Bounds on ground-state correlations in the Hubbard model on the dimerized chain at n = 1

Spin-½ electrons move on an infinite one-dimensional lattice with sites A and B in each cell. Each cell's bonds, with the far end's cell offset in brackets, are of two types:
  α (strong): A–B, with t = 1
  β (weak): B–A(1), with t = 0.7
Each site has two bonds.

  H = −Σ_bonds t T_ij + Σ_sites (U/2) q_i²,

with T_ij = Σ_σ (c†_iσ c_jσ + h.c.) and q_i = n_i − 1. Here U = 4. There is n = 1 electron per site, and e is the ground-state energy per site. What can be proved about ⟨q(A0)²⟩ and ⟨S(B0)·S(A1)⟩, with S_i the spin at i, and about other local means, in any ground state averaged over the translations and point symmetries of H? Sites are named by position, so B1 is site B of cell 1.

Bounds and proved ranges are rounded outwards (lower ends down, upper ends up). Percentages and ratios come from the printed numbers.

Averaging also over spin rotations and the particle–hole symmetry changes none of the means bounded here. The state's expectation values (moments) have the given density, and obey four more kinds of constraint. Minimizing and maximizing a mean over all symmetric moments that do so is a semidefinite program, whose dual certifies the range.

Positivity: ⟨O†O⟩ ≥ 0 for every O on one bond, and for all linear combinations of the following. Operators are taken from windows: those of radius 0 to 6, counted in bonds, around the site A0 hold 1, 3, 5, 7, 9, 11 and 13 sites. The largest supplies c_i; b_i. That of radius 4 supplies S_i; {n_i, n_i²}; c_i c_i; c†_i c_j; c_i c_j; q_i c_j; S_i c_j; c†_i c_j c_j; S_i S_j; S_i c_l. Here a pair i, j is a bond; l is two bonds from i; b_iσ = (2n_i,−σ − 1)c_iσ. Adjoints and all spin components are included. Positivity is also imposed for all O on the sites A0 B0 A1 B1. These involve 812 moments and give e ≥ −0.48762.

Energy: a ground state lies below every trial state. Uncorrelated sites, filled at random so as to minimize just the on-site terms, have energy 0. A Hartree–Fock state (local spins up to 0.41, hardly any net spin) gives e ≤ −0.35727. Matrix-product states of bond dimension 16 and 40 give e ≤ −0.48180 and −0.48188. So the moments' energy is held below −0.48188.

Stationarity: ⟨[H, O]⟩ = 0 for every number-conserving O. A search among O of low degree gave 27 independent equations with no new moments, raising the bound to −0.48731. Examples follow. We write P_ij = c†_i↑ c†_i↓ c_j↓ c_j↑ + h.c., X_ij = Σ_σ (c†_iσ c_jσ + h.c.)(n_i,−σ − ½), Y_ij = Σ_σ (c†_iσ c_jσ + h.c.)(n_i,−σ − n_j,−σ)², S_ij = ½ c†_i σ c_j + h.c. (σ being the Pauli matrices) and R_kij = c†_k↑ c†_k↓ (c_i↓ c_j↑ + c_j↓ c_i↑) + h.c.
O = Σ_σ (n_i,−σ − ½) c†_iσ c_jσ − h.c., with i = B0, j = A0, gives after merging equivalent terms
  −1 + 2⟨q(A0)²⟩ − ⟨q(A0) q(B0)⟩ + 4⟨S(A0)·S(B0)⟩ + 2⟨P(A0,B0)⟩ + 2⟨Y(A0,B0)⟩ + 0.7⟨X(A0,A1)⟩ − 0.35⟨q(B0) T(A0,A1)⟩ + 1.4⟨S(B0)·S(A0,A1)⟩ + 0.7⟨R(B0,A0,A1)⟩ = 0.
From the best trial state's unrounded means these terms are about −1.00, 0.35, 0.14, −2.29, 0.27, 2.58, −0.003, 0.04, −0.18 and 0.09, which cancel to two decimals. Without stationarity, the moments found at the lowest and highest ⟨q(A0)²⟩ make it −0.43 and 0.41.
O = Σ_σ (n_i,−σ − ½) c†_iσ c_jσ − h.c., with i = A1, j = B0, gives after merging equivalent terms
  −0.7 + 1.4⟨q(A0)²⟩ + ⟨X(A1,A0)⟩ − 0.7⟨q(B0) q(A1)⟩ + 2.8⟨S(B0)·S(A1)⟩ + 1.4⟨P(B0,A1)⟩ + 2⟨Y(B0,A1)⟩ − 0.5⟨q(A1) T(B0,B1)⟩ + 2⟨S(A1)·S(B0,B1)⟩ + ⟨R(A1,B0,B1)⟩ = 0.
From the best trial state's unrounded means these terms are about −0.700, 0.242, 0.071, 0.017, −0.235, 0.033, 0.641, 0.063, −0.257 and 0.125, which cancel to three decimals. Without stationarity, the moments found at the lowest and highest ⟨q(A0)²⟩ make it −0.13 and 0.14.

Stability: the state is a ground state of H − μN for some chemical potential μ, so ⟨O†[H − μN, O]⟩ ≥ 0. This is imposed for linear combinations of one-site operators from the window of radius 4. Particle–hole symmetry allows μ = 0, so they may add or remove particles. For Hermitian O it is the sum rule ⟨[O, [H, O]]⟩ ≥ 0:
  O = q(A1) gives ⟨T(A1,B1)⟩ + 0.7⟨T(B0,A1)⟩ ≥ 0.

The table has the proved ranges as constraints are added, and then as some are weakened again.
constraints | ⟨q(A0)²⟩ | ⟨S(B0)·S(A1)⟩ | seconds
single bonds and energy | 0.0251 to 0.5940 | −0.732 to 0.199 | <0.1
positivity and energy | 0.1405 to 0.2087 | −0.222 to −0.039 | 4
+ stationarity | 0.1665 to 0.1825 | −0.204 to −0.051 | 4
+ stability | 0.1665 to 0.1825 | −0.204 to −0.051 | 5
all four, with the mean-field ceiling −0.35727 | 0.1119 to 0.2593 | −0.572 to 0.137 | 5
no energy ceiling | 0.0000 to 0.2655 | −0.602 to 0.250 | 4
no energy ceiling and no stability | 0.0000 to 1.0000 | −0.604 to 0.250 | 3
For ⟨q(A0)²⟩, stationarity narrows the range by 77%. With no ceiling it is 17 times as wide, and there stability cuts 73% of the range. For ⟨S(B0)·S(A1)⟩, stationarity narrows the range by 16%. With no ceiling it is 5.6 times as wide.

With all constraints, the proved ranges are these, beside uncertified values.
mean | bonds apart | proved range | best trial state | mean field
⟨q(A0)²⟩ | 0 | 0.1665 to 0.1825 | 0.1727 | 0.1635
⟨T(B0,A1)⟩ | 1 | 0.395 to 0.610 | 0.432 | 0.613
⟨T(A0,B0)⟩ | 1 | 1.225 to 1.377 | 1.352 | 0.939
⟨T(B0,A2)⟩ | 3 | −0.176 to 0.017 | −0.029 | −0.049
⟨T(A0,B1)⟩ | 3 | −0.296 to −0.163 | −0.233 | −0.079
⟨S(B0)·S(A1)⟩ | 1 | −0.204 to −0.051 | −0.084 | −0.204
⟨S(A0)·S(B0)⟩ | 1 | −0.587 to −0.489 | −0.571 | −0.251
⟨S(A0)·S(A1)⟩ | 2 | 0.030 to 0.117 | 0.061 | 0.169
⟨q(B0) q(A1)⟩ | 1 | −0.040 to −0.018 | −0.024 | −0.047
⟨q(A0) q(B0)⟩ | 1 | −0.141 to −0.119 | −0.136 | −0.110
⟨q(A0) q(A1)⟩ | 2 | −0.015 to 0.003 | −0.005 | −0.003
⟨q(A0) q(B1)⟩ | 3 | −0.021 to 0.019 | −0.003 | −0.001
⟨q(B0) q(A2)⟩ | 3 | −0.029 to 0.030 | −0.0004 | −0.0003
⟨P(B0,A1)⟩ | 1 | 0.018 to 0.039 | 0.024 | 0.047
⟨P(A0,B0)⟩ | 1 | 0.120 to 0.140 | 0.136 | 0.110
⟨P(A0,A1)⟩ | 2 | −0.014 to 0.002 | −0.005 | −0.003

The sign of the spin correlation is antiferromagnetic for ⟨S(B0)·S(A1)⟩ and ⟨S(A0)·S(B0)⟩, and ferromagnetic for ⟨S(A0)·S(A1)⟩. The ranges prove, for instance, ⟨T(A0,B0)⟩ > ⟨T(B0,A1)⟩, ⟨S(B0)·S(A1)⟩ > ⟨S(A0)·S(B0)⟩, ⟨q(B0) q(A1)⟩ > ⟨q(A0) q(B0)⟩ and ⟨P(A0,B0)⟩ > ⟨P(B0,A1)⟩. They exclude the mean-field value of 10 of these means. The energy itself is known to 1.1% of the 0.48188 gained over the uncorrelated sites: −0.48731 ≤ e ≤ −0.48188.